Anisotropic two-photon Rabi model with a Stark term: which of two sectors lies lower

A doublet (σz = ±1, σ₊ = σ₋† = |↑⟩⟨↓|) couples to an untruncated oscillator a. In units of a's quantum,
H = a†a + 0.1σz − 0.5σz a†a + 0.3(a²σ₊ + a†²σ₋) + 0.2(a†²σ₊ + a²σ₋).
E₁ is the lowest energy among the states that H connects to |0,↑⟩ (no quanta), and E₂ the same for |1,↓⟩. Enclose E₂ − E₁.

Bounds, which may include a small safety margin, are rounded outwards (lower ones down, upper ones up), and pivots are rounded down. Gaps come from the printed numbers.

First sector. a²σ₋ annihilates |0,↑⟩, and a†²σ₋ and a†²σ₊ alternately generate |0,↑⟩, |2,↓⟩, |4,↑⟩, |6,↓⟩, |8,↑⟩, …. In this chain d(n) = ⟨n|H|n⟩ and β(n) = ⟨n−1|H|n⟩², counting sites from 0.
|4j,↑⟩: d(2j) = 4j + 0.1 − 0.5(4j) = 2j + 0.1, β(2j) = 0.04(4j)(4j−1).
|4j+2,↓⟩: d(2j+1) = (4j+2) − 0.1 + 0.5(4j+2) = 6j + 2.9, β(2j+1) = 0.09(4j+2)(4j+1).
Thus d = 0.1, 2.9, 2.1, 8.9, 4.1, 14.9, 6.1, 20.9, … and β = 0, 0.18, 0.48, 2.7, 2.24, 8.1, 5.28, 16.38, ….

Second sector. a²σ₊ annihilates |1,↓⟩, and a†²σ₊ and a†²σ₋ alternately generate |1,↓⟩, |3,↑⟩, |5,↓⟩, |7,↑⟩, |9,↓⟩, ….
|4j+1,↓⟩: d(2j) = (4j+1) − 0.1 + 0.5(4j+1) = 6j + 1.4, β(2j) = 0.09(4j+1)(4j).
|4j+3,↑⟩: d(2j+1) = (4j+3) + 0.1 − 0.5(4j+3) = 2j + 1.6, β(2j+1) = 0.04(4j+3)(4j+2).
Thus d = 1.4, 1.6, 7.4, 3.6, 13.4, 5.6, 19.4, 7.6, … and β = 0, 0.24, 1.8, 1.68, 6.48, 4.4, 14.04, 8.4, ….

In the first sector, ψ = (50, −8, 3, −1) has Σψ² = 2574 and Σdψ² = 250 + 185.6 + 18.9 + 8.9 = 463.4, and the links subtract 2(400√0.18 + 24√0.48 + 3√2.7) ≥ 382.5, so ⟨H⟩ ≤ (463.4 − 382.5)/2574 ≤ 0.032. For any weight q > 0, a link can lower the energy by at most qψ(n)² + (β/q)ψ(n−1)², by a completed square. So H ≥ diag R, with R(n) = d(n) − q(n) − β(n+1)/q(n+1) and q(0) = 0. In the second sector, q(2j) = 1.2(4j+1) and q(2j+1) = 0.25(4j+3) give, for n ≥ 1,
R(2j) = 6j + 1.4 − 1.2(4j+1) − 0.16(4j+2) = 0.56j − 0.12,
R(2j+1) = 2j + 1.6 − 0.25(4j+3) − 0.075(4j+4) = 0.7j + 0.55.
Beyond site 3, R(n) ≥ R(4) = 1 ≥ x = 0.849, so there the pivots of H − x, eliminated inwards by p(n) = d(n) − x − β(n+1)/p(n+1), are at least q(n). From q(4) = 10.8, rounding down:
p(3): 2.751 − 6.48/10.8 → 2.151
p(2): 6.551 − 1.68/2.151 → 5.769
p(1): 0.751 − 1.8/5.769 → 0.438
p(0): 0.551 − 0.24/0.438 → 0.003
All are positive, so E₂ ≥ 0.849 > 0.032 ≥ E₁.

Conversely, for E₂, ψ = (45, −50, 11, −5) has Σψ² = 4671 and Σdψ² = 2835 + 4000 + 895.4 + 90 = 7820.4, and the links subtract 2(2250√0.24 + 550√1.8 + 55√1.68) ≥ 3822.9, so ⟨H⟩ ≤ (7820.4 − 3822.9)/4671 ≤ 0.856. For E₁, q(2j) = 0.4(4j) and q(2j+1) = 1.25(4j+2) give
R(2j) = 2j + 0.1 − 0.4(4j) − 0.072(4j+1) = 0.112j + 0.028,
R(2j+1) = 6j + 2.9 − 1.25(4j+2) − 0.1(4j+3) = 0.6j + 0.1.
Beyond site 3, R(n) ≥ R(4) = 0.252 ≥ x = 0.029, and from q(4) = 3.2:
p(3): 8.871 − 2.24/3.2 → 8.171
p(2): 2.071 − 2.7/8.171 → 1.74
p(1): 2.871 − 0.48/1.74 → 2.595
p(0): 0.071 − 0.18/2.595 → 0.001
Hence 0.817 ≤ E₂ − E₁ ≤ 0.856 − 0.029 = 0.827.

With more digits, and the two gaps' sum relative to the splitting of about 0.821:
last site kept | E₁ | E₂ | both gaps/splitting | decided | time
1 | [0.0299, 0.0372] | [0.44, 1.01] | 0.70 | yes | 6 ms
2 | [0.0304, 0.0318] | [0.845, 0.871] | 0.033 | yes | 6 ms
3 | [0.03059, 0.03070] | [0.8508, 0.8557] | 0.0061 | yes | 7 ms
4 | [0.030599, 0.030617] | [0.85094, 0.85171] | 9.6e-4 | yes | 7 ms
6 | [0.03060173, 0.03060194] | [0.851193, 0.851209] | 2.0e-5 | yes | 7 ms
So 0.820591 ≤ E₂ − E₁ ≤ 0.820608 from the last row, against 1.3 without the coupling. The last row's upper states have ⟨a†a⟩ ≈ 0.0696 and ⟨σz⟩ ≈ 0.948, against ⟨a†a⟩ ≈ 2.25 and ⟨σz⟩ ≈ 0.090 (uncertified).

With the couplings scaled by λ:
λ | E₂ − E₁
0.25 | [1.24, 1.25]
0.5 | [1.12, 1.13]
0.75 | [0.984, 0.985]
1 | [0.820, 0.821]
1.25 | [0.628, 0.629]
1.5 | [0.389, 0.390]